Frustrating spins 1 on a three-bladed propeller of triangles

All 7 sites have spin s = 1. H = Σ J Sᵢ·Sⱼ over 9 bonds:
J = 1 on 1–2, 1–4, 1–6, 2–3, 4–5, 6–7
J = x on 1–3, 1–5, 1–7
As x rises from 0, bound the first point x* at which the ground state's total spin changes.

Bounds are rounded outwards (lower ones down, upper ones up), and the intercepts and slopes of the states' lines are rounded up. Percentages come from the printed bounds.

Write H = A + xB. For x ≤ 0, Lieb–Mattis applies to the sublattices {1,3,5,7} and {2,4,6}, of spins 4×1 = 4 and 3×1 = 3, so S = 1. Let E be the lowest energy with S = 1, and F that of the other 7 sectors. Certified diagonalization (<0.1 s) gives, at x = 0:
S | multiplets | energy ≥ | slope ⟨B⟩ ≤
0 | 36 | −7.883 | 1.531
1 | 91 | −8.527 | 2.590
2 | 105 | −7.440 | 2.480
3 | 84 | −5.956 | 2.228
4 | 49 | −4.040 | 1.770
The 3 sectors left out have energy ≥ −1.763.

Split B into solvable pieces, with S(…) summing spins:
  S₁·S(3,5,7) ≥ −1×(3 + 1) = −4
So B ≥ −4. By Weyl, F ≥ −7.883 − 4x while E's state at x = 0 gives E ≤ −8.526 + 2.59x, so x* ≥ 0.643/6.59 ≥ 0.0975.

E and F are concave, so they lie above their chords and below their states' lines ⟨A⟩ + x⟨B⟩. The spin holds while one of E's lines is under F's chords, and has changed once one of F's lines is under E's chords. A coarse scan first finds the spin changed at x = 1.5, so start there.
x = 1.5: E ≥ −8.232 with line −3.532 − 3.132x, and F ≥ −8.255 (S = 2) with line −3.881 − 2.915x.
  −8.526 + 2.59x minus F's chord is −0.643 at 0 and 3.614 at 1.5, so x* ≥ 1.5×0.643/4.257 ≥ 0.22.
  −3.881 − 2.915x minus E's chord is 4.646 at 0 and −0.0215 at 1.5, so x* ≤ 1.5×4.646/4.6675 ≤ 1.50.
x = 1: E ≥ −7.001 with line −5.499 − 1.5x, and F ≥ −7.001 (S = 0) with line −5.999 − 1x.
  −8.526 + 2.59x minus F's chord is −0.643 at 0 and 1.065 at 1, so x* ≥ 1×0.643/1.708 ≥ 0.37.
  −3.881 − 2.915x minus E's chord is 0.205 at 1 and −0.0215 at 1.5, so x* ≤ 1 + 0.5×0.205/0.2265 ≤ 1.46.
x = 0.7: E ≥ −6.919 with line −7.864 + 1.352x, and F ≥ −7.001 (S = 0) with line −7.509 + 0.727x.
  −8.526 + 2.59x minus F's chord is −0.643 at 0 and 0.288 at 0.7, so x* ≥ 0.7×0.643/0.931 ≥ 0.48.
  −7.509 + 0.727x minus E's chord is 1.018 at 0 and −0.0811 at 0.7, so x* ≤ 0.7×1.018/1.0991 ≤ 0.65.
x = 0.6: E ≥ −7.089 with line −8.266 + 1.964x, and F ≥ −7.087 (S = 0) with line −7.673 + 0.979x.
  [0, 0.6] is safe: at worst, at 0.6, −7.0876 < −7.0870.
  −8.266 + 1.964x minus F's chord is −0.0006 at 0.6 and 0.1098 at 0.7, so x* ≥ 0.6 + 0.1×0.0006/0.1104 ≥ 0.6005.
  −7.673 + 0.979x minus E's chord is 0.0034 at 0.6 and −0.0687 at 0.7, so x* ≤ 0.6 + 0.1×0.0034/0.0721 ≤ 0.6048.
x = 0.607: E ≥ −7.0749 with line −8.2498 + 1.9359x, and F ≥ −7.0799 (S = 0) with line −7.6652 + 0.9643x.
  −8.2498 + 1.9359x minus F's chord is −0.00126 at 0.6 and 0.0051913 at 0.607, so x* ≥ 0.6 + 0.007×0.00126/0.0064513 ≥ 0.6013.
  −7.6652 + 0.9643x minus E's chord is 0.00238 at 0.6 and −0.0049699 at 0.607, so x* ≤ 0.6 + 0.007×0.00238/0.0073499 ≤ 0.6023.

So 0.6013 ≤ x* ≤ 0.6023. The width is 0.17% of the lower end, and Weyl's bound reached 16% of that end. To first order in x, S = 0 would cross at (−7.883 + 8.527)/(2.59 − 1.531) ≈ 0.608. Classical spins start to cant near 0.500. Further diagonalization finds a ground state with S = 0 at x = 0.604; S = 0, 1 or 2 (tied to rounding) at x = 1; S = 2 at x = 1.5; S = 1 at x = 2, 3, 5 and 10.